The Ising ferromagnet in a field on a two-dimensional net with coordination 3 and 5, from its Lee–Yang zeros

The infinite net has sites A and B in each cell (r₁,r₂). The bonds are A–A(0,1), A–B, A–B(−1,0), A–B(0,−1) and their translates, where a bare letter means cell 0. Relative to all spins up, each bond of unlike spins has weight u = e^(−2βJ) = 2/3, and each down spin z = e^(−2βh) = 1/2. Bound p = lim (ln Z)/N per site.

Bounds, including that on the zeros' angle, are rounded outwards (lower ones down, upper ones up). Gaps come from the printed numbers.

By Lee and Yang all zeros lie at z = e^(iθ), so p is the mean of g(x) = ½ ln(1/4 + (1/2)x) over x = 2 − 2cos θ in [0, 4], and g's derivatives alternate in sign. The cluster expansion p = Σ bₖzᵏ gives cₖ = ⟨cos kθ⟩ = −k bₖ, and then ⟨x⟩ = 2 − 2c₁, ⟨x²⟩ = 6 − 8c₁ + 2c₂, and so on.

A cell has one site of coordination 3 and one site of coordination 5, four bonds, one triangle and no four-rings. Expanding the density of down spins on Weitz's tree of self-avoiding walks gives, per cell of two sites:
2b₁ = u³ + u⁵, so c₁ = −52/243
2b₂ = (5/2)u⁶ − 2u⁸ − (3/2)u¹⁰, so c₂ ≈ −0.1154
2b₃ = 4u⁷ − (8/3)u⁹ − 11u¹¹ + 7u¹³ + (10/3)u¹⁵, so c₃ ≈ −0.1217
2b₄ = 5u⁸ + 3u¹⁰ − (187/4)u¹² + 32u¹⁴ + 42u¹⁶ − 27u¹⁸ − (35/4)u²⁰, so c₄ ≈ −0.07891
2b₅ = 7u⁹ + 16u¹¹ − 120u¹³ + (131/5)u¹⁵ + 335u¹⁷ − 249u¹⁹ − 147u²¹ + 107u²³ + (126/5)u²⁵, so c₅ ≈ −0.04764
2b₆ = 10u¹⁰ + 45u¹² − 253u¹⁴ − 186u¹⁶ + (4552/3)u¹⁸ − 807u²⁰ − (3741/2)u²² + (4750/3)u²⁴ + (931/2)u²⁶ − 428u²⁸ − 77u³⁰, so c₆ ≈ −0.01602
The next cₖ are about 0.00409, 0.0237, 0.0312, 0.0341.

For k = 0, 1, …, the moments mₖ = ⟨xᵏ⟩ begin 1, 590/243, 147250/19683, then about 25.2781, 89.2929, 323.646. The means of (4 − x)xᵏ begin 382/243, 43910/19683, then about 4.64624, 11.8194, 33.5253. These means, and the rules and series below, use the unrounded cₖ.

A Gauss, Radau or Lobatto rule replaces the spectrum by a few weighted nodes with the same moments up to order K, fixing none, one or both ends of x's range as nodes. The others are the roots of a polynomial that is orthogonal under the weight which vanishes at those ends. The rule integrates a Hermite interpolant of g, whose remainder has one sign, so rules with a node at 0 give lower bounds and the others upper bounds.
K = 1: Lobatto gives (191/486) g(0) + (295/486) g(4) ≈ −0.2724 + 0.2461, so p ≥ −0.027.
   Gauss gives g(590/243), so p ≤ 0.191.
K = 2: Radau gives 0.2120 g(0) + 0.7880 g(3.081) ≈ −0.1469 + 0.2295, so p ≥ 0.082.
   Radau gives 0.6091 g(1.419) + 0.3909 g(4) ≈ −0.0126 + 0.1585, so p ≤ 0.146.
K = 3: Lobatto gives 0.1252 g(0) + 0.5587 g(2.083) + 0.3161 g(4) ≈ −0.087 + 0.071 + 0.128, so p ≥ 0.112.
   Gauss, from the roots of x² − 4.4857x + 3.4100, gives 0.4273 g(0.9699) + 0.5727 g(3.516) ≈ −0.066 + 0.200, so p ≤ 0.134.
K = 4: Radau, from the roots of x² − 5.12083x + 5.36710, gives 0.07730 g(0) + 0.43131 g(1.4702) + 0.49139 g(3.6507) ≈ −0.05358 − 0.00324 + 0.17939, so p ≥ 0.1225.
   Radau, from the roots of x² − 3.530x + 2.054, gives 0.3215 g(0.7348) + 0.4334 g(2.795) + 0.2451 g(4) ≈ −0.0775 + 0.1082 + 0.0994, so p ≤ 0.1301.

Gaps are relative to the last row's midpoint, p ≈ 0.128, and K = 9 is skipped.
K | p ≥ | p ≤ | gap/p
5 | 0.1259 | 0.1288 | 2.3%
6 | 0.1272 | 0.1284 | 0.94%
7 | 0.12773 | 0.12815 | 0.33%
8 | 0.12792 | 0.12808 | 0.13%
10 | 0.128022 | 0.128047 | 0.020%
These rules and 10 exact moments took 1 s. Up to K = 1 the lower rules don't beat the trivial p ≥ 0. The cluster expansion begins with about 0.1070 + 0.01443 + 0.005072 + 0.001233 ≈ 0.1277. Over a range of z, K = 8 gives:
z | p ≥ | p ≤
1/10 | 0.022018 | 0.022019
1/4 | 0.057825 | 0.057827
1/2 | 0.12792 | 0.12808
3/4 | 0.2150 | 0.2186
9/10 | 0.271 | 0.285

The magnetization is M = ⟨(3/4)/(1/4 + (1/2)x)⟩. That function's derivatives have the opposite signs, so the K = 10 rules swap sides and give 0.68489 ≤ M ≤ 0.68537. The lowest node of the upper rule for p, x = 0.3472, proves that zeros come within 0.599 radians of z = 1.